Raising a lower bound a few Pauli strings at a time: the π and unpaired electrons of the vinoxy radical with the three bonds at C1 each 24° out of plane

The vinoxy radical (C₂H₃O, SMILES [CH2]C=O, with its heavy atoms numbered from the left), with the three bonds at C1 each 24° out of plane. Bond lengths in Å: C2–O 1.23. We keep 3 electrons in 3 atom-centred combinations of ROHF/cc-pVDZ orbitals of the doublet, and freeze the other 20. They are 1 = sp(C1), 2 = p(C2), 3 = p(O).

Let a_p and b_p remove an up and a down electron from orbital p, and E_pq = a_p†a_q + b_p†b_q. Then H = Σ h_pq E_pq + ½ Σ (pq|rs) (E_pq E_rs − δ_qr E_ps) is defined by these rounded integrals, with h_pq = h_qp and (pq|rs) = (qp|rs) = (rs|pq). Any others are set to zero. That can drop small repulsion integrals, apart from their mean field, which we add to h. With that and the rounding, this H is only a model of the active space. Energies are in millihartree.
h11 = −943, h22 = −1040, h33 = −1258, h12 = −105, h13 = 9, h23 = −162
(11|11) = 611, (11|22) = 306, (11|33) = 211, (22|22) = 642, (22|33) = 376, (33|33) = 804
(12|12) = 4, (23|23) = 7
(11|12) = −6, (11|13) = 4, (11|23) = −5, (22|12) = −7, (22|23) = −8, (33|12) = −7, (33|13) = 7, (33|23) = −12

Number the spin orbitals so that c_p = a_p and c_(p+3) = b_p. The Jordan–Wigner transformation gives each a qubit, with c_j = Z_1⋯Z_(j−1)(X_j + iY_j)/2, so that its occupation is (1 − Z_j)/2. Then H is this sum:
−1839.25 + 61.25 Z1 + 21.25 Z2 + 136.25 Z3 + 61.25 Z4 + 21.25 Z5 + 136.25 Z6 − 59.25 Y1Y2 − 59.25 X1X2 − 88.5 Y2Y3 − 88.5 X2X3 − 59.25 Y4Y5 − 59.25 X4X5 − 88.5 Y5Y6 − 88.5 X5X6 + 75.5 Z1Z2 + 52.75 Z1Z3 + 152.75 Z1Z4 + 76.5 Z1Z5 + 52.75 Z1Z6 + 92.25 Z2Z3 + 76.5 Z2Z4 + 160.5 Z2Z5 + 94 Z2Z6 + 52.75 Z3Z4 + 94 Z3Z5 + 201 Z3Z6 + 75.5 Z4Z5 + 52.75 Z4Z6 + 92.25 Z5Z6 + 7.25 Y1Z2Y3 + 7.25 X1Z2X3 + 7.25 Y4Z5Y6 + 7.25 X4Z5X6 + 1.25 Z1Y2Y3 + 1.25 Z1X2X3 + 1.5 Z1Y4Y5 + 1.5 Z1X4X5 + 1.25 Z1Y5Y6 + 1.25 Z1X5X6 + 1.75 Y1Y2Z3 + 1.5 Y1Y2Z4 + 1.75 Y1Y2Z5 + 1.75 Y1Y2Z6 + 1.75 X1X2Z3 + 1.5 X1X2Z4 + 1.75 X1X2Z5 + 1.75 X1X2Z6 + 1.75 Z2Y4Y5 + 1.75 Z2X4X5 + 2 Z2Y5Y6 + 2 Z2X5X6 + 1.25 Y2Y3Z4 + 2 Y2Y3Z5 + 3 Y2Y3Z6 + 1.25 X2X3Z4 + 2 X2X3Z5 + 3 X2X3Z6 + 1.75 Z3Y4Y5 + 1.75 Z3X4X5 + 3 Z3Y5Y6 + 3 Z3X5X6 + 1.25 Z4Y5Y6 + 1.25 Z4X5X6 + 1.75 Y4Y5Z6 + 1.75 X4X5Z6 − Z1Y4Z5Y6 − Z1X4Z5X6 + Y1Y2Y4Y5 + Y1Y2X4X5 − Y1Z2Y3Z4 − 1.75 Y1Z2Y3Z6 + X1X2Y4Y5 + X1X2X4X5 − X1Z2X3Z4 − 1.75 X1Z2X3Z6 + 1.75 Y2Y3Y5Y6 + 1.75 Y2Y3X5X6 + 1.75 X2X3Y5Y6 + 1.75 X2X3X5X6 − 1.75 Z3Y4Z5Y6 − 1.75 Z3X4Z5X6

E₀ is the lowest energy of this finite-basis H for N↑ = 2 up and N↓ = 1 down electrons. ⟨H⟩ is linear in the moments, the expectation values of Pauli strings. As H is real, we can take the state to be real. Then strings with an odd number of Y's have moment zero, and so do those that change N↑ by an odd number. Minimizing ⟨H⟩ over all values of the moments that meet a chosen set of necessary conditions is a semidefinite program, and gives a lower bound (the moment or sum-of-squares hierarchy, or bootstrap).

The conditions that we impose are:
- Box bounds: every moment is within ±1.
- The square O†O has ⟨O†O⟩ ≥ 0 for every real combination O of the operators in a chosen basis, so that their moment matrix ⟨A†B⟩ is positive semidefinite. The basis can hold 1 and any string that is quadratic in the fermions: a single Z, or X or Y on each of two qubits with Z's between them, times i if it has one Y. The matrix has two blocks: mixed, for those that change N↑ by one, and same-spin, for the others. A moment enters the program when it first appears in H or in a condition, so a larger basis can bring new unknowns. So we test a candidate on the known part of its matrix, leaving out the operators whose products with it are new moments.
- Sum rules: ⟨(2N↑ − 4)P⟩ = ⟨(2N↓ − 2)P⟩ = 0 for every operator P that the basis can hold, where 2N↑ = 3 − Z1 − Z2 − Z3 and 2N↓ = 3 − Z4 − Z5 − Z6.

This H is small enough to diagonalize, so we do that first. To make a trial state, we take the main kets of the exact lowest state, and optimize and round their amplitudes. This trial state, which we don't normalize, gives an upper bound. Its kets give the qubits in order, with Z = 1 on 0 and Z = −1 on 1.
ψ = 50|101010⟩ + 43|101001⟩ + 39|110001⟩ + 19|110010⟩ + 14|101100⟩ + 14|011010⟩ + 13|011001⟩ + 11|011100⟩ + 5|110100⟩
Its energy is U ≈ −2628.386. By the gap we mean U minus the lower bound, and by a gain or loss a rise or fall of the lower bound. We also use E₀ to judge our progress and decide when to stop.

We start with these operators in the basis:
Block same-spin: 1, Z1, Z2, Z3, Z4, Z5, Z6
The bound is then −3034.

At each step we look for single operators or small groups that would rule out the current minimizer, and shortlist them, mainly by cheap estimates that use ψ. We try each candidate by solving again, and keep the one that raises the bound most per operator. Those that we show or work through are picked afterwards: the winner, and a sample that favours large gains and violations. Choices are made before rounding, and ties or very near ties are broken arbitrarily. Gains, losses and computed bounds follow from the rounded gaps, so a very small gain or loss shows as zero. Moments, matrix entries, weights and other diagnostics are each rounded from unrounded values, so they can disagree in the last digits, or show as zero when small. Numbers are computed in floating point unless they are called proved. Proved bounds are rounded outwards, and the windows between them come from the printed numbers. By the minimizer we mean the optimal moments, taken near their analytic centre if they aren't unique.

The dual solution is a certificate: it writes ⟨H⟩ as the bound plus nonnegative terms, such as weighted squares. A term's slack is its value in ψ, so the slacks add up to the gap and show where the bound, or ψ, falls short. In a tight certificate, an operator's square can therefore have a large weight only if the operator nearly annihilates ψ. A certificate's split into squares isn't unique, so squares that we quote in different places can come from different splits.

Step 1. The gap is 406. We try 31 candidates, and show 9.
Terms with most slack, taking at most one from each block: the square of Z3 + 0.98 Z6 − 0.36 Z5 + 0.87 + … with weight 50 has 103; 30(1 − ⟨Y4Y5⟩) has 21.
(a) The minimizer has ⟨Y4Y6⟩ = −1 (0.27 in ψ; coefficient 0 in ⟨H⟩), ⟨Y4Y5⟩ = 1 (0.27 in ψ; coefficient −59.25 in ⟨H⟩, counting every term with this moment) and ⟨Y5Y6⟩ = 1. For O = iY4X5 + Z5 + iX5Y6,
⟨O†O⟩ = 3 − 2⟨Y4Y5⟩ + 2⟨Y4Y6⟩ − 2⟨Y5Y6⟩ = 3.00 − 2.00 − 2.00 − 2.00 = −3.00, against 1.2 in ψ.
Adding iY4X5 and iX5Y6 would constrain ⟨Y4Y5⟩, ⟨X4X5⟩, ⟨Y5Y6⟩, ⟨X5X6⟩ and ⟨Y4Y6⟩, whose box-bound terms have slack 21 + 21 + 5 + 5 + 5 = 57. They gain 187, and separately they gain 82 and 89.
(b) The minimizer has ⟨Z1Y5Y6⟩ = 1 (−0.78 in ψ; coefficient 1.25 in ⟨H⟩), ⟨Z1Z4⟩ = −1.00 and ⟨Z4Y5Y6⟩ = 1. For O = Z1 + Z4 − Y5Y6,
⟨O†O⟩ = 3 + 2⟨Z1Z4⟩ − 2⟨Z1Y5Y6⟩ − 2⟨Z4Y5Y6⟩ = 3.00 − 2.00 − 2.00 − 2.00 = −3.00, against 1.1 in ψ.
Adding Y5Y6 would constrain ⟨Y5Y6⟩, ⟨Z4Y5Y6⟩, ⟨Z3Y5Y6⟩, ⟨Z1Y5Y6⟩ and ⟨Z2Y5Y6⟩, whose box-bound terms have slack 5 + 5 + 1 + 1 + 1 = 13. It gains 5. The new minimizer satisfies this square mainly by moving ⟨Z1Y5Y6⟩ from 1 to −1.00.
Gains from other candidates: Y1Z2Y3 → 7; iX2Y3 → 86; iY4Z5X6 → 16; iX4Y5 and iY5X6 → 187; iY5X6 → 89; X5X6 → 5; iY1Z2Z3Z4X5, X1Z2Z3Z4X5 and iX1Z2Z3Z4Z5Y6 → 2.
We keep iY4X5 and iX5Y6. The new certificate has iY4X5 in the square of Z5 + 0.82 Z3 + 0.74 Z2 + 0.54 iY4X5 + …, with weight 109.

In tables, O combines the new operators, and perhaps some already in the basis, so that its square has a negative average at the minimizer.

Step 2. The gap is 219.4. We try 28 candidates, and show 7.
The off-diagonal moments that lower the minimizer's energy most, relative to ψ, are ⟨Y1Y2⟩ = 1 (0.41 in ψ; coefficient −59.25 in ⟨H⟩), ⟨X1X2⟩ = 1 (0.41 in ψ; coefficient −59.25 in ⟨H⟩) and ⟨Y2Y3⟩ = 1 (0.78 in ψ; coefficient −88.5 in ⟨H⟩).
The minimizer has ⟨Y1Y2⟩ = 1 (0.41 in ψ; coefficient −59.25 in ⟨H⟩) and ⟨Z1⟩ = −1. For O = Z1 − Y1Y2 + 1.4,
⟨O†O⟩ = 3.96 + 2.8⟨Z1⟩ − 2.8⟨Y1Y2⟩ = 3.96 − 2.80 − 2.80 = −1.64, against 0.41 in ψ.
Adding Y1Y2 would constrain ⟨Y1Y2⟩ and ⟨Y1Y2Z3⟩, whose box-bound terms have slack 18 + 18 = 36. It gains 24.0.
Other candidates:
add | O | ⟨O†O⟩ | in ψ | gain
iY1X2 | Z1 − 0.7 iY1X2 + 0.7 | −0.82 | 0.21 | 52.5
iX1Z2Y3 | Z1 − iX1Z2Y3 − Z3 | −3.0 | 1.4 | 11.4
iY2X3 | Z2 − 0.7 iY2X3 − 0.7 | −0.82 | 0.46 | 58.8
Y5Y6 | Z1 − Z3 − Y5Y6 | −3.0 | 3.0 | 2.1
X5X6 | Z1 − Z3 − X5X6 | −3.0 | 3.0 | 5.5
iX2Z3Z4Y5, X2Z3Z4Z5X6, iY3Z4Z5X6 | iX2Z3Z4Y5 − X2Z3Z4Z5X6 + iY3Z4Z5X6 | −2.8 | 1.3 | 3.3
We keep iY2X3. To see why iY2X3 and Z3 go together, note that iY2X3|110001⟩ = −Z3|101001⟩. These kets have amplitudes 39 and 43 in ψ, so they cancel in iY2X3 + 0.91 Z3. Its square averages to 0.41 in ψ, against 1.0 for iY2X3 alone. The new certificate has iY2X3 in the square of Z3 + 0.9 iY2X3 + 0.5 Z6 + 0.42 + …, with weight 92.

Step 3. The gap is 160.6. We try 26 candidates, and show 11.
Terms with most slack: the square of Z5 + 0.57 Z6 + 0.54 Z2 + 0.5 Z3 + … with weight 156 has 30; 30(1 − ⟨Y1Y2⟩) has 18.
(a) The minimizer has ⟨Z1Y5Y6⟩ = 1 (−0.78 in ψ; coefficient 1.25 in ⟨H⟩), ⟨Z1⟩ = −1 and ⟨Y5Y6⟩ = 0.86. For O = Z1 − Y5Y6 + 1,
⟨O†O⟩ = 3 − 2⟨Z1Y5Y6⟩ + 2⟨Z1⟩ − 2⟨Y5Y6⟩ = 3.00 − 2.00 − 2.00 − 1.72 = −2.72, against 1.1 in ψ.
Adding Y5Y6 would constrain ⟨Z1Y5Y6⟩ and ⟨Z3Y5Y6⟩, whose box-bound terms have slack 1 + 1 = 2. It gains 4.4. The new minimizer satisfies this square mainly by moving ⟨Z1Y5Y6⟩ from 1 to −0.85.
(b) The minimizer has ⟨X1Z2X3⟩ = −1 (−0.24 in ψ; coefficient 7.25 in ⟨H⟩), ⟨X1X3⟩ = 1 (0.24 in ψ; coefficient 0 in ⟨H⟩) and ⟨Z2⟩ = 0.35. For O = X1Z2X3 − 0.8 Z2 + 0.8,
⟨O†O⟩ = 2.28 − 1.6⟨X1X3⟩ + 1.6⟨X1Z2X3⟩ − 1.28⟨Z2⟩ = 2.28 − 1.60 − 1.60 − 0.45 = −1.37, against 1.1 in ψ.
Adding X1Z2X3 would constrain ⟨X1X2⟩, ⟨X1Z2X3⟩, ⟨X1X3⟩, ⟨X1Z2X3Z5⟩ and 2 more, whose box-bound terms have slack 18 + 2 + 2 + 1 + 1 = 24. It gains 75.8.
Gains from other candidates: Y1Y2 → 67.3; iY1Z2X3 → 12.3; Y1Z2Y3 → 13.7; X1X2 and X4X5 → 63.7; iX1Z2Y3 → 69.2; X2X3 → 2.1; iY4Z5X6 and iX4Z5Y6 → 18.7; X5X6 → 5.3; iX2Z3Z4Y5, X2Z3Z4Z5X6 and iY3Z4Z5X6 → 2.5.
We keep X1Z2X3.

Step 4. The gap is 84.8. We try 26 candidates, and show 10.
Terms with most slack: the square of Z5 + 0.6 Z6 + 0.56 Z2 + 0.47 iY4X5 + … with weight 125 has 31.
(a) The minimizer has ⟨Y1Y2⟩ = 0.67 (0.41 in ψ; coefficient −59.25 in ⟨H⟩), ⟨X1X3⟩ = 0.59 (0.24 in ψ; coefficient 0 in ⟨H⟩) and ⟨Z1Z4⟩ = −0.85. For O = Z1 + 0.8 iX1Y2 + 0.7 Z4 − 0.4 iY2X3,
⟨O†O⟩ = 2.29 − 1.6⟨Y1Y2⟩ + 1.4⟨Z1Z4⟩ − 0.64⟨X1X3⟩ = 2.29 − 1.07 − 1.19 − 0.38 = −0.35, against 0.32 in ψ.
Adding iX1Y2 would bring in the new moments ⟨X1Y2Y4X5⟩ and ⟨X1Y2X5Y6⟩. It gains 18.0.
(b) The minimizer has ⟨Z1X5X6⟩ = 1 (−0.78 in ψ; coefficient 1.25 in ⟨H⟩) and ⟨Z4X5X6⟩ = 0.84. For O = Z1 − X5X6 + 0.9 Z4,
⟨O†O⟩ = 2.81 − 2⟨Z1X5X6⟩ + 1.8⟨Z1Z4⟩ − 1.8⟨Z4X5X6⟩ = 2.81 − 2.00 − 1.53 − 1.51 = −2.23, against 1.3 in ψ.
Adding X5X6 would bring in the new moment ⟨X1Z2X3X5X6⟩. It gains 5.5.
Gains from other candidates: Y1Y2 → 1.3; X2X3 → 5.3; iX2Y3 → 4.3; Y4Z5Y6 → 9.0; X4Z5X6 → 1.8; iY5X6 → 14.4; Y5Y6 → 4.2; iY2Z3Z4Z5X6, iX3Z4Y5 and X3Z4Z5X6 → 2.0.
We keep iX1Y2.

Step 5. The gap is 66.8. We try 25 candidates, and show 8.
Off the diagonal, the energy is lowered most by ⟨Y4Y5⟩ = 0.56 (0.27 in ψ; coefficient −59.25 in ⟨H⟩), ⟨X4X5⟩ = 0.56 (0.27 in ψ; coefficient −59.25 in ⟨H⟩), ⟨Y1Y2⟩ = 0.51 (0.41 in ψ; coefficient −59.25 in ⟨H⟩) and ⟨X1X2⟩ = 0.51 (0.41 in ψ; coefficient −59.25 in ⟨H⟩).
add | O | ⟨O†O⟩ | in ψ | gain
Y2Y3 | Y2Y3 + 0.9 Z6 − 0.5 Z4 − 0.5 iX5Y6 | −1.0 | 0.54 | 2.2
X2X3, Y5Y6, X5X6 | X2X3 − 0.9 Z4 + 0.6 Y5Y6 + 0.6 X5X6 | −2.9 | 1.9 | 18.0
Y4Y5 | Z1 − 0.9 Y4Y5 + 0.8 | −1.4 | 1.0 | 8.4
Y4Z5Y6 | Y4Z5Y6 − 0.8 Z3 + 0.6 iY4X5 − 0.5 | −1.1 | 0.81 | 12.2
iX4Y5 | Z4 − 0.7 iY4X5 + 0.7 iX4Y5 + 0.6 Z1 − 0.6 Z5 | −0.63 | 0.50 | 24.3
Y5Y6 | Z1 − Y5Y6 + 0.9 Z4 | −2.1 | 1.3 | 3.7
X5X6 | Z1 − X5X6 + 0.9 Z4 | −2.1 | 1.3 | 7.3
iX2Z3Z4Y5, X2Z3Z4Z5X6, iY3Z4Z5X6 | iX2Z3Z4Y5 + iY3Z4Z5X6 − 0.9 X2Z3Z4Z5X6 | −2.0 | 1.4 | 2.1
We keep iX4Y5. The new certificate has iX4Y5 in the square of Z5 + 0.68 iX5Y6 − 0.32 iX4Y5 + 0.32 Z2 + …, with weight 130.

Step 6. The gap is 42.5. We try 23 candidates, and show 10.
Terms with most slack: the square of Z3 + 0.49 Z6 + 0.46 iY2X3 + 0.44 + … with weight 164 has 9; 1.8(1 + ⟨Y2Y3Y5Y6⟩) has 3.1; 1.8(1 + ⟨Y2Y3X5X6⟩) has 3.1.
Off the diagonal, the energy is lowered most by ⟨Y1Y2⟩ = 0.47 (0.41 in ψ; coefficient −59.25 in ⟨H⟩), ⟨X1X2⟩ = 0.47 (0.41 in ψ; coefficient −59.25 in ⟨H⟩) and ⟨Y2Y3Y5Y6⟩ = −1 (0.80 in ψ; coefficient 1.75 in ⟨H⟩).
add | O | ⟨O†O⟩ | in ψ | gain
Y1Y2 | Z4 − 0.8 Y1Y2 + 0.6 Z1 | −0.59 | 0.49 | 1.6
Y1Y2, Y4Y5 | Y1Y2 + Y4Y5 − 0.9 Z1 − 0.9 Z4 | −3.3 | 2.5 | 3.2
X1X2 | Z4 − 0.8 X1X2 + 0.6 Z1 | −0.59 | 0.49 | 0.2
Y2Y3, Y5Y6, X5X6 | Y2Y3 − 0.9 Z4 + 0.6 Y5Y6 + 0.6 X5X6 | −2.9 | 1.9 | 10.9
X2X3, Y5Y6, X5X6 | X2X3 − 0.9 Z4 + 0.6 Y5Y6 + 0.6 X5X6 | −2.9 | 1.9 | 10.3
Y4Z5Y6 | Y4Z5Y6 − 0.8 Z3 + 0.6 iY4X5 − 0.5 | −1.0 | 0.81 | 2.3
X4Z5X6 | X4Z5X6 − 0.8 Z3 − 0.6 iX4Y5 − 0.5 | −1.0 | 0.81 | 2.3
Y5Y6 | Z1 − Y5Y6 + 0.9 Z4 | −2.2 | 1.3 | 2.0
X5X6 | Z1 − X5X6 + 0.9 Z4 | −2.2 | 1.3 | 1.9
Y2Z3Z4Y5, iX3Z4Y5, X3Z4Z5X6 | Y2Z3Z4Y5 − X3Z4Z5X6 + 0.9 iX3Z4Y5 | −2.0 | 1.4 | 2.1
We keep Y2Y3, Y5Y6 and X5X6.

Step 7. The gap is 31.6. We try 22 candidates.
Off the diagonal, the energy is lowered most by ⟨Y1Y2⟩ = 0.48 (0.41 in ψ; coefficient −59.25 in ⟨H⟩), ⟨X1X2⟩ = 0.48 (0.41 in ψ; coefficient −59.25 in ⟨H⟩) and ⟨X2X3Y5Y6⟩ = −1 (0.80 in ψ; coefficient 1.75 in ⟨H⟩).
As a check, we then solve for each operator not yet in block same-spin, with these gains: iY1X2 → 1.9; Y1Y2 → 2.2; iY1Z2X3 → 0.2; Y1Z2Y3 → 1.6; X1X2 → 0.5; iX1Z2Y3 → 0.8; X2X3 → 6.0; iX2Y3 → 0.2; Y4Y5 → 0.5; iY4Z5X6 → 0.2; Y4Z5Y6 → 2.3; X4X5 → 0.5; X4Z5X6 → 2.2; iX4Z5Y6 → 2.2; iY5X6 → 1.8.
The best of these is also the best of our candidates. We keep X2X3. The new certificate has X2X3 in the square of Z3 + 0.79 iY2X3 − 0.72 iX1Y2 + 0.3 X2X3 + …, with weight 17.

Step 8. The gap is 25.62. We try 22 candidates, and show 9.
Terms with most slack: the square of Z3 + 0.56 Z6 − 0.54 iX5Y6 + 0.5 + … with weight 120 has 9.
add | O | ⟨O†O⟩ | in ψ | gain
iY1X2 | Z1 + 0.8 X2X3 + 0.7 X5X6 − 0.6 iY1X2 − 0.4 Y2Y3 | −0.11 | 0.23 | 2.20
iY1Z2X3 | iY1Z2X3 − X2X3 − 0.9 X5X6 − 0.7 X1Z2X3 + 0.6 Z4 + 0.6 | −0.22 | 0.44 | 0.57
X1X2, Y4Y5, X4X5 | Z1 − X1X2 − Y4Y5 − X4X5 | −4.1 | 5.6 | 3.60
Y4Y5 | Z1 − 0.8 Y4Y5 + 0.7 | −0.93 | 0.92 | 0.56
Y4Z5Y6 | Y4Z5Y6 − 0.9 Z3 + 0.6 iY4X5 − 0.5 iY2X3 | −1.0 | 0.94 | 2.47
X4X5 | Z1 − 0.8 X4X5 + 0.7 | −0.93 | 0.92 | 0.57
X4Z5X6 | X4Z5X6 − 0.9 Z3 − 0.6 iX4Y5 − 0.5 iY2X3 | −1.0 | 0.94 | 2.29
iX4Z5Y6 | (no short one found with round coefficients and a sizeable violation) | – | – | 2.55
Y1Z2Z3Y4, X1Z2Z3X4, X2Z3Z4X5 | Y1Z2Z3Y4 − 0.8 X2Z3Z4X5 − 0.7 X1Z2Z3X4 | −0.87 | 1.2 | 0.61
We keep iX4Z5Y6. Note that iX4Z5Y6|101001⟩ = −iY4X5|101010⟩. These kets have amplitudes 43 and 50 in ψ, so they cancel in iX4Z5Y6 + 0.86 iY4X5. Its square averages to 0.22 in ψ, against 1.0 for iX4Z5Y6 alone. The new certificate has iX4Z5Y6 in the square of iX5Y6 + 0.91 Z5 + 0.34 iX4Z5Y6 + 0.26 iY4X5 − 0.64 + …, with weight 59.

Step 9. The gap is 23.07. We try 22 candidates, and show 6.
Off the diagonal, the energy is lowered most by ⟨Y1Y2⟩ = 0.46 (0.41 in ψ; coefficient −59.25 in ⟨H⟩), ⟨X1X2⟩ = 0.46 (0.41 in ψ; coefficient −59.25 in ⟨H⟩), ⟨Z3Y4Z5Y6⟩ = 1 (−0.16 in ψ; coefficient −1.75 in ⟨H⟩) and ⟨Z3X4Z5X6⟩ = 1 (−0.16 in ψ; coefficient −1.75 in ⟨H⟩).
add | O | ⟨O†O⟩ | in ψ | gain
iY1X2 | Z1 + 0.8 Z4 − 0.7 Z2 − 0.6 Z3 − 0.5 iY1X2 + 0.5 iX1Y2 | −0.088 | 0.057 | 2.10
Y1Y2 | Z4 − 0.8 Y1Y2 + 0.6 Z1 | −0.61 | 0.49 | 2.33
Y4Y5 | Z1 − 0.8 Y4Y5 + 0.7 | −0.92 | 0.92 | 0.41
Y1Z2Z3Y4, X1Z2Z3X4, X2Z3Z4X5 | Y1Z2Z3Y4 − 0.8 X2Z3Z4X5 − 0.7 X1Z2Z3X4 | −0.90 | 1.2 | 0.66
X1Z2Z3Z4X5, iY2Z3X4, Y2Z3Y4 | Y2Z3Y4 − 0.8 X1Z2Z3Z4X5 − 0.7 iY2Z3X4 | −0.70 | 1.2 | 0.51
iX1Z2Z3Z4Y5, iY2Z3X4, Y2Z3Y4 | iY2Z3X4 + 0.8 iX1Z2Z3Z4Y5 − 0.7 Y2Z3Y4 | −0.70 | 1.2 | 0.51
We keep Y1Y2. Note that Y1Y2|101010⟩ = −iX1Y2|101010⟩. So this ket of ψ is annihilated by Y1Y2 + iX1Y2. Its square averages to 0.28 in ψ, against 1.0 for Y1Y2 alone. The new certificate has Y1Y2 in the square of iX1Y2 + 0.79 Y1Y2 − 0.48 Z2 − 0.37 + …, with weight 37, and its cross terms with Y1Y2 supply −22 of the coefficient −59.25 of ⟨Y1Y2⟩ in ⟨H⟩.

Step 10. The gap is 20.74. We try 22 candidates, and show 9.
add | O | ⟨O†O⟩ | in ψ | gain
Y1Z2Y3 | Y1Z2Y3 + 0.8 iX5Y6 + 0.7 Z5 − 0.7 Z6 | −1.2 | 1.3 | 1.64
X1X2, Y4Y5, X4X5 | Z1 − X1X2 − Y4Y5 − X4X5 | −4.1 | 5.6 | 5.60
Y4Y5 | Y4Y5 − 0.9 Z1 + 0.7 Y1Y2 − 0.7 | −2.2 | 1.6 | 1.54
Y4Z5Y6 | Y4Z5Y6 − 0.9 Z3 − 0.6 iX4Z5Y6 − 0.5 iY2X3 | −1.2 | 0.87 | 1.93
X4X5 | X4X5 − 0.9 Z1 + 0.7 Y1Y2 − 0.7 | −2.2 | 1.6 | 1.54
X4Z5X6 | Z3 − X4Z5X6 + 0.6 iX4Y5 + 0.5 iY2X3 | −1.1 | 1.1 | 1.90
Y1Z2Z3Y4, X1Z2Z3X4, X2Z3Z4X5 | Y1Z2Z3Y4 − 0.8 X2Z3Z4X5 − 0.7 X1Z2Z3X4 | −0.82 | 1.2 | 0.58
Y1Z2Z3Y4, iX1Z2Z3Y4, X1Z2Z3Z4X5 | Y1Z2Z3Y4 − 0.8 X1Z2Z3Z4X5 + 0.7 iX1Z2Z3Y4 | −0.89 | 0.92 | 0.15
iY1Z2Z3Z4X5, X2Z3X4, iX2Z3Y4 | iX2Z3Y4 + 0.8 iY1Z2Z3Z4X5 + 0.7 X2Z3X4 | −0.69 | 1.2 | 0.50
We keep Y4Z5Y6.

Step 11. The gap is 18.81. We try 22 candidates, and show 10.
add | O | ⟨O†O⟩ | in ψ | gain
iY1Z2X3 | iY1Z2X3 − X2X3 − 0.9 X5X6 − 0.7 X1Z2X3 + 0.5 Z4 + 0.8 | −0.15 | 0.40 | 0.39
Y1Z2Y3 | Y1Z2Y3 + 0.8 iX5Y6 + 0.7 Z5 − 0.7 Z6 | −1.2 | 1.3 | 1.64
X1X2, Y4Y5, X4X5 | Z1 − X1X2 − Y4Y5 − X4X5 | −4.1 | 5.6 | 5.60
Y4Y5 | Y4Y5 − 0.9 Z1 + 0.7 Y1Y2 − 0.7 | −2.2 | 1.6 | 1.54
X4X5 | X4X5 − 0.9 Z1 + 0.7 Y1Y2 − 0.7 | −2.2 | 1.6 | 1.54
X4Z5X6 | Z3 − X4Z5X6 + 0.6 iX4Y5 + 0.5 iY2X3 | −1.1 | 1.1 | 1.90
iY1Z2Z3X4, iX1Z2Z3Y4, iX2Z3Z4Y5 | iY1Z2Z3X4 + 0.8 iX2Z3Z4Y5 + 0.7 iX1Z2Z3Y4 | −0.82 | 1.2 | 0.58
Y1Z2Z3Y4, X1Z2Z3X4, X2Z3Z4X5 | Y1Z2Z3Y4 − 0.8 X2Z3Z4X5 − 0.7 X1Z2Z3X4 | −0.82 | 1.2 | 0.59
iY1Z2Z3Z4X5, X2Z3X4, iX2Z3Y4 | iX2Z3Y4 + 0.8 iY1Z2Z3Z4X5 + 0.7 X2Z3X4 | −0.69 | 1.2 | 0.50
Y1Z2Z3Z4Y5, X1Z2Z3X4, iX1Z2Z3Z4Y5 | Y1Z2Z3Z4Y5 − 0.8 X1Z2Z3X4 + 0.7 iX1Z2Z3Z4Y5 | −0.89 | 0.92 | 0.16
We keep X4Z5X6.

Step 12. The gap is 16.91. We try 22 candidates, and show 10.
Terms with most slack: the square of Z3 + 0.75 Z6 − 0.72 iX5Y6 + 0.68 + … with weight 74 has 5.0; 1.0(1 + ⟨Y1Y2Y4Y5⟩) has 1.2.
Off the diagonal, the energy is lowered most by ⟨Y1Y2⟩ = 0.46 (0.41 in ψ; coefficient −59.25 in ⟨H⟩), ⟨X1X2⟩ = 0.46 (0.41 in ψ; coefficient −59.25 in ⟨H⟩) and ⟨Y1Z2Y3Z6⟩ = 1 (0.05 in ψ; coefficient −1.75 in ⟨H⟩).
add | O | ⟨O†O⟩ | in ψ | gain
Y1Z2Y3 | Y1Z2Y3 + 0.8 iX5Y6 + 0.7 Z5 − 0.7 Z6 | −1.2 | 1.3 | 1.63
X1X2 | Z4 − 0.8 X1X2 + 0.6 Z1 | −0.61 | 0.49 | 0.35
X1X2, Y4Y5, X4X5 | Z1 − X1X2 − Y4Y5 − X4X5 | −4.1 | 5.6 | 5.60
iX2Y3 | iX2Y3 − 0.9 X2X3 − 0.8 Z1 − 0.8 Z3 − 0.5 X5X6 + 0.4 Z5 | −0.059 | 0.20 | 1.54
Y4Y5 | Y4Y5 − 0.9 Z1 + 0.7 Y1Y2 − 0.7 | −2.2 | 1.6 | 1.54
X4X5 | X4X5 − 0.9 Z1 + 0.7 Y1Y2 − 0.7 | −2.2 | 1.6 | 1.54
iY1Z2Z3X4, iX1Z2Z3Y4, iX2Z3Z4Y5 | iY1Z2Z3X4 + 0.8 iX2Z3Z4Y5 + 0.7 iX1Z2Z3Y4 | −0.82 | 1.2 | 0.59
Y1Z2Z3Y4, X1Z2Z3X4, X2Z3Z4X5 | Y1Z2Z3Y4 − 0.8 X2Z3Z4X5 − 0.7 X1Z2Z3X4 | −0.82 | 1.2 | 0.59
Y1Z2Z3Y4, iX1Z2Z3Y4, X1Z2Z3Z4X5 | Y1Z2Z3Y4 − 0.8 X1Z2Z3Z4X5 + 0.7 iX1Z2Z3Y4 | −0.88 | 0.92 | 0.16
Y1Z2Z3Z4Y5, X1Z2Z3X4, iX1Z2Z3Z4Y5 | Y1Z2Z3Z4Y5 − 0.8 X1Z2Z3X4 + 0.7 iX1Z2Z3Z4Y5 | −0.88 | 0.92 | 0.16
We keep X1X2, Y4Y5 and X4X5.

Steps 13 to 16, showing only what we keep:
step | gap | add | O | ⟨O†O⟩ | in ψ | gain
13 | 11.31 | iY1X2 | Z1 − 0.8 iY1X2 + 0.8 Z4 + 0.6 X1X2 − 0.3 Y1Y2 | −0.11 | 0.063 | 2.86
14 | 8.45 | Y1Z2Y3 | Y1Z2Y3 − Z6 + 0.6 iX5Y6 + 0.5 X1X2 | −1.2 | 0.58 | 1.82
15 | 6.63 | iY1Z2X3 | iY1Z2X3 − X2X3 − 0.8 X5X6 − 0.7 X1Z2X3 + 0.7 Z4 + 0.6 | −0.11 | 0.33 | 0.79
16 | 5.84 | iY5X6 | (no short one found with round coefficients and a sizeable violation) | – | – | 0.60

Step 17. The gap is 5.24. We try 3 candidates.
Terms with most slack: the square of Z6 + Z3 − 0.63 iX5Y6 + 0.76 + … with weight 53 has 4.3.
Off the diagonal, the energy is lowered most by ⟨X2X3Y5Y6⟩ = 0.49 (0.80 in ψ; coefficient 1.75 in ⟨H⟩), ⟨X2X3X5X6⟩ = 0.49 (0.80 in ψ; coefficient 1.75 in ⟨H⟩), ⟨Y2Y3Y5Y6⟩ = 0.51 (0.80 in ψ; coefficient 1.75 in ⟨H⟩) and ⟨Y2Y3X5X6⟩ = 0.51 (0.80 in ψ; coefficient 1.75 in ⟨H⟩).
Gains from some candidates: iX1Z2Y3 → 0.08; iX2Y3 → 0.15; iY4Z5X6 → 0.11.
A larger group can help where its members can't. So when progress is slow, we may also add many of a block's operators at once, and repeatedly drop those that the certificate needs least. Of the groups along the way that are small enough for one step (never over 14) and keep over 15% of the gain that the pruning starts with, we take the one that gains most per operator. Blocks that lack fewer than four operators are left out. A dash means that the operators added gain too little to be worth pruning, or that pruning left no such group.
block | missing operators | gain from all | group left by pruning | its gain | per operator
mixed | 36 | 5.18 | iY3Z4X5, Y3Z4Y5, iY3Z4Z5X6, Y3Z4Z5Y6, X3Z4X5, iX3Z4Y5 | 3.30 | 0.55
We keep iY3Z4X5, Y3Z4Y5, iY3Z4Z5X6, Y3Z4Z5Y6, X3Z4X5 and iX3Z4Y5.

With 27 operators added, the bound is −2630.328 and the gap is 1.942. We stop here to keep the program small.

Gains from completing one block: same-spin → 0.635; mixed → 1.880.
Putting every allowed operator into the basis would leave a gap of 0.062.

To see which of the first 16 choices still matter, we take each out of the final basis in turn:
operators | gain when added | loss if removed now
iY4X5, iX5Y6 | 187 | 1.26
iY2X3 | 58.8 | 20.38
X1Z2X3 | 75.8 | 1.68
iX1Y2 | 18.0 | 0.631
iX4Y5 | 24.3 | 1.69
Y2Y3, Y5Y6, X5X6 | 10.9 | 19.79
X2X3 | 6.0 | 6.95
iX4Z5Y6 | 2.55 | 0.259
Y1Y2 | 2.33 | 2.78
Y4Z5Y6 | 1.93 | 2.19
X4Z5X6 | 1.90 | 1.97
X1X2, Y4Y5, X4X5 | 5.60 | 6.43
iY1X2 | 2.86 | 2.64
Y1Z2Y3 | 1.82 | 1.75
iY1Z2X3 | 0.79 | 0.984
iY5X6 | 0.60 | 0.427

The sum-of-squares certificate for the conditions that we chose, rounded to rational numbers and verified in exact arithmetic, proves E₀ ≥ −2630.328. These are some of its main squares:
weight | operator | slack
145 | Z3 + 0.86 Z6 + 0.67 Z5 + 0.47 Z2 + … | 0.65
72 | iY1X2 − 0.9 X1X2 + 0.77 Y1Y2 + 0.69 iX1Y2 + … | 0.02
69 | iY5X6 + 0.91 X5X6 − 0.83 Y5Y6 + 0.74 iX5Y6 + … | 0.05
67 | iX4Y5 − 0.93 Y4Y5 + 0.81 X4X5 + 0.74 iY4X5 + … | 0.03
53 | Z2 − 0.79 iY2X3 − 0.56 iX1Y2 + 0.56 Z5 + … | 0.17
42 | iY3Z4X5 − Y3Z4Y5 − 0.65 iY3Z4Z5X6 + 0.65 Y3Z4Z5Y6 + … | 0.11
Note that Z3|101010⟩ = −Z2|101010⟩. So this ket of ψ is annihilated by Z3 + Z2. Its square averages to 0.28 in ψ, against 1.0 for Z3 alone.

With the trial state, we have proved −2630.328 ≤ E₀ ≤ −2628.385, a window of 1.943. Our earlier diagonalization gave E₀ ≈ −2628.447, so the lower bound is off by 1.881 and the upper by 0.062.